Random isotopes in a harmonic chain of linked triangles: the zero-point energy

Atoms of mass 1 on the infinite chain of linked triangles (each triangle has a base AA and a tip B, and a link joins each base to the next) have one displacement x each. An A site (2/3 of all) has 1 tip bond, 1 base bond and 1 link bond, and a B site has 2 tip bonds. A bond costs ½K(x_i − x_j)², with K = 2 (tip), 6 (base) and 1 (link). Independently, with probability 1/5, each B atom has its mass multiplied by 9.
Bound the quantum ground-state energy per atom, e, with ħ = 1.

Bounds and ranges, including those in percent, are rounded outwards (lower ends down, upper ends up). Gaps and other percentages come from the printed bounds.

Let ξ = 1 or 1/9 be the factor on a B atom's inverse mass, so that ξ_k = ⟨ξᵏ⟩ = 37/45, 65/81, 2917/3645, 5249/6561, 236197/295245. With D the force-constant matrix in mass-weighted coordinates, e = ½ tr √D per atom. This is 1.181631 to 1.181693 if every ξ = 1, and 0.998923 to 0.998993 if every ξ = 1/9. It is jointly concave in the ξ's and, as a trace norm, jointly convex in their square roots. By Jensen's inequality, the uniform crystal with ξ = 37/45 gives e ≤ 1.15417, and that with ξ = 169/225 = ⟨√ξ⟩² gives e ≥ 1.14239. With Φ the force constants, D has the spectrum of D′ = √Φ M⁻¹ √Φ, which is linear in the ξ's. Raising one ξ lowers D′^(−1/2), and with it the slope of e in any other, so e is also concave in the probability. Two pure domains thus give e ≥ 4/5 × 1.181631 + 1/5 × 0.998923 ≥ 1.14508.

At most μ₀ = 1 mode per atom can have ω > 0. The moments μ_k = tr Dᵏ per atom are sums over closed walks on the atoms. Staying has the weight 9/m on A and 4/m on B, and stepping along a bond −K/m. Using one B atom j times brings a factor ξ_j:
μ₁ = 6 + (4/3)ξ₁ = 958/135
μ₂ = 236/3 + (16/3)ξ₁ + (16/3)ξ₂ = 106108/1215
μ₃ = 1152 + 24ξ₁ + 32ξ₂ + (64/3)ξ₃ ≈ 1214.485
μ₄ = 51968/3 + (320/3)ξ₁ + (512/3)ξ₂ + (512/3)ξ₃ + (256/3)ξ₄ ≈ 17752.17
μ₅ = 262416 + 560ξ₁ + (2560/3)ξ₂ + (3200/3)ξ₃ + (2560/3)ξ₄ + (1024/3)ξ₅ ≈ 265370.6

Now 2e sums ω over the modes, and μ_k sums ω²ᵏ. By Hölder's inequality, e ≤ ½√(μ₀μ₁) ≤ 1.3320 and e ≥ ½√(μ₁³/μ₂) ≥ 1.0114. Polynomials that are nonnegative for ω ≥ 0 and have no odd power beyond ω, summed over the modes, do better:
(ω − 1.5)²(ω − 4)²(ω² + 11ω + 36.25) = ω⁶ − 42.5ω⁴ + 841.5625ω² − 1996.5ω + 1305 ≥ 0, so 3993e ≤ 1305μ₀ + 841.5625μ₁ − 42.5μ₂ + μ₃, or e ≤ 1.1971.
ω(ω − 2)²(ω − 4)²(11ω³ + 132ω² + 556ω + 864) = 11ω⁸ − 456ω⁶ + 6576ω⁴ − 47360ω² + 55296ω ≥ 0, so 110592e ≥ 47360μ₁ − 6576μ₂ + 456μ₃ − 11μ₄, or e ≥ 1.0879.

Such polynomials with n double roots need the moments up to μ_2n, and the best roots are Gauss nodes. The moments are exact, from an expansion in the fluctuations of ξ with the listed number of terms.
n | μ_2n/μ_(2n−1) | terms | e ≥ | e ≤ | gap/upper bound | seconds from n − 1 to n
2 | 14.6 | 33 | 1.095 | 1.194 | 8.3% | 0.002
3 | 15.1 | 59 | 1.114 | 1.161 | 4.0% | 0.002
4 | 15.2 | 99 | 1.1293 | 1.1556 | 2.3% | 0.003
5 | 15.3 | 159 | 1.1362 | 1.1516 | 1.3% | 0.003
6 | 15.4 | 249 | 1.1379 | 1.1503 | 1.1% | 0.004
8 | 15.5 | 558 | 1.1410 | 1.1476 | 0.58% | 0.006
10 | 15.6 | 1200 | 1.1427 | 1.1469 | 0.37% | 0.008
12 | 15.6 | 2423 | 1.14352 | 1.14639 | 0.25% | 0.01
14 | 15.7 | 4755 | 1.14395 | 1.14621 | 0.20% | 0.02
16 | 15.7 | 9045 | 1.14423 | 1.14596 | 0.15% | 0.04
The moments haven't caught up with the lower bound from uniform crystals, and 1.14508 ≤ e ≤ 1.14596.

The random mixture lies at most 0.077% above two pure domains. At other probabilities, with n = 15 or the domains for the lower bound:
probability | μ₁ | μ₂ | e ≥ | e ≤ | excess over domains
0.1 | 974/135 | 88.333 | 1.16336 (domains) | 1.16411 | at most 0.065%
0.25 | 190/27 | 21100/243 | 1.13595 (domains) | 1.13698 | at most 0.091%
0.5 | 182/27 | 20492/243 | 1.09027 (domains) | 1.09157 | at most 0.12%
0.75 | 58/9 | 6628/81 | 1.04460 (domains) | 1.04580 | at most 0.12%
0.9 | 94/15 | 10844/135 | 1.01719 (domains) | 1.01815 | at most 0.095%